The curvature of the energy in N for hard-core bosons on a graph of five sites and seven bonds

The bonds ⟨ij⟩ are 1–2, 1–3, 1–4, 2–3, 2–4, 3–4, 4–5. N bosons, at most one to a site, have H = Σ [V nᵢnⱼ − t(bᵢ†bⱼ + bⱼ†bᵢ)]. With E(N) the lowest eigenvalue, is G = E(N + 1) + E(N − 1) − 2E(N) positive?
  (a) N = 2; t = 2; V = 3
  (b) N = 2; t = 3; V = −4

Bounds are rounded outwards (lower ones down, upper ones up). Percentages come from the rounded numbers as printed.

(a) Take N = 1. No off-diagonal element is positive, so by Perron–Frobenius some ground state is nonnegative and has every symmetry. Up to the site permutations (1 2 3) and (1 2), the amplitudes (with their weights) are ψ₁ on 10000 (3), ψ₂ on 00010 (1), ψ₃ on 00001 (1). The weight w counts the configurations that share an amplitude. H is symmetric for the squared norm Σ wψ², and ⟨H⟩ = Σ wψ(Hψ)/Σ wψ². On the amplitudes, H acts as
  (Hψ)₁ = −4ψ₁ − 2ψ₂
  (Hψ)₂ = −6ψ₁ − 2ψ₃
  (Hψ)₃ = −2ψ₂
For any positive ψ, the lowest level is a weighted average of the entry-by-entry ratios Hψ/ψ, as the overlap of ψ with that nonnegative ground state shows. So the least ratio is a lower bound (Barta), while ⟨H⟩ is an upper bound. ψ = (34, 37, 12) gives Hψ = (−210, −228, −74), with ratios of about −6.18, −6.16, −6.17. The least gives E(1) ≥ −105/17 ≥ −6.1765, and ⟨H⟩ = (−21420 − 8436 − 888)/(3468 + 1369 + 144) ≤ −6.1722.

Take N = 2. The amplitudes (with their weights) are ψ₁ on 11000 (3), ψ₂ on 10010 (3), ψ₃ on 10001 (3), ψ₄ on 00011 (1). Now
  (Hψ)₁ = −ψ₁ − 4ψ₂
  (Hψ)₂ = −4ψ₁ − ψ₂ − 2ψ₃
  (Hψ)₃ = −2ψ₂ − 4ψ₃ − 2ψ₄
  (Hψ)₄ = −6ψ₃ + 3ψ₄
ψ = (12, 17, 24, 15) gives Hψ = (−80, −113, −160, −99), with ratios of about −6.67, −6.65, −6.67, −6.6. The least gives E(2) ≥ −20/3 ≥ −6.6667, and ⟨H⟩ = (−2880 − 5763 − 11520 − 1485)/(432 + 867 + 1728 + 225) = −1804/271 ≤ −6.6568.

Take N = 3. The amplitudes (with their weights) are ψ₁ on 11100 (1), ψ₂ on 11010 (3), ψ₃ on 11001 (3), ψ₄ on 10011 (3). Now
  (Hψ)₁ = 9ψ₁ − 6ψ₂
  (Hψ)₂ = −2ψ₁ + 5ψ₂ − 2ψ₃
  (Hψ)₃ = −2ψ₂ − ψ₃ − 4ψ₄
  (Hψ)₄ = −4ψ₃ + 2ψ₄
ψ = (4, 8, 32, 21) gives Hψ = (−12, −32, −132, −86), with ratios of about −3, −4, −4.125, −4.10. The least gives E(3) ≥ −33/8 = −4.125, and ⟨H⟩ = (−48 − 768 − 12672 − 5418)/(16 + 192 + 3072 + 1323) ≤ −4.1073.

Hence G ≥ −4.125 − 6.1765 − 2·(−6.6568) = 3.0121 and G ≤ −4.1073 − 6.1722 − 2·(−6.6667) = 3.0539, a range of 1.4% of the uncertified numerical value 3.034. So G > 0, and at any chemical potential μ strictly between −0.4803 and 2.5318, E − μN is lower at N = 2 than at 1 or 3.

(b) Take N = 1. Up to the site permutations (1 2 3) and (1 2), the amplitudes (with their weights) are ψ₁ on 10000 (3), ψ₂ on 00010 (1), ψ₃ on 00001 (1). Now
  (Hψ)₁ = −6ψ₁ − 3ψ₂
  (Hψ)₂ = −9ψ₁ − 3ψ₃
  (Hψ)₃ = −3ψ₂
ψ = (34, 37, 12) gives Hψ = (−315, −342, −111), with ratios of about −9.26, −9.24, −9.25. The least gives E(1) ≥ −315/34 ≥ −9.2648, and ⟨H⟩ = (−32130 − 12654 − 1332)/(3468 + 1369 + 144) ≤ −9.2583.

Take N = 2. The amplitudes (with their weights) are ψ₁ on 11000 (3), ψ₂ on 10010 (3), ψ₃ on 10001 (3), ψ₄ on 00011 (1). Now
  (Hψ)₁ = −10ψ₁ − 6ψ₂
  (Hψ)₂ = −6ψ₁ − 10ψ₂ − 3ψ₃
  (Hψ)₃ = −3ψ₂ − 6ψ₃ − 3ψ₄
  (Hψ)₄ = −9ψ₃ − 4ψ₄
ψ = (10, 11, 4, 3) gives Hψ = (−166, −182, −66, −48), with ratios of about −16.6, −16.55, −16.5, −16. The least gives E(2) ≥ −83/5 = −16.6, and ⟨H⟩ = (−4980 − 6006 − 792 − 144)/(300 + 363 + 48 + 9) = −1987/120 ≤ −16.5583.

Take N = 3. The amplitudes (with their weights) are ψ₁ on 11100 (1), ψ₂ on 11010 (3), ψ₃ on 11001 (3), ψ₄ on 10011 (3). Now
  (Hψ)₁ = −12ψ₁ − 9ψ₂
  (Hψ)₂ = −3ψ₁ − 18ψ₂ − 3ψ₃
  (Hψ)₃ = −3ψ₂ − 10ψ₃ − 6ψ₄
  (Hψ)₄ = −6ψ₃ − 14ψ₄
ψ = (28, 31, 13, 10) gives Hψ = (−615, −681, −283, −218), with ratios of about −21.96, −21.97, −21.77, −21.8. The least gives E(3) ≥ −681/31 ≥ −21.9678, and ⟨H⟩ = (−17220 − 63333 − 11037 − 6540)/(784 + 2883 + 507 + 300) ≤ −21.9333.

Hence G ≥ −21.9678 − 9.2648 − 2·(−16.5583) = 1.884 and G ≤ −21.9333 − 9.2583 − 2·(−16.6) = 2.0084, a range of 6.5% of the numerical value 1.925. So G > 0, and at any chemical potential μ strictly between −7.2935 and −5.4095, E − μN is lower at N = 2 than at 1 or 3.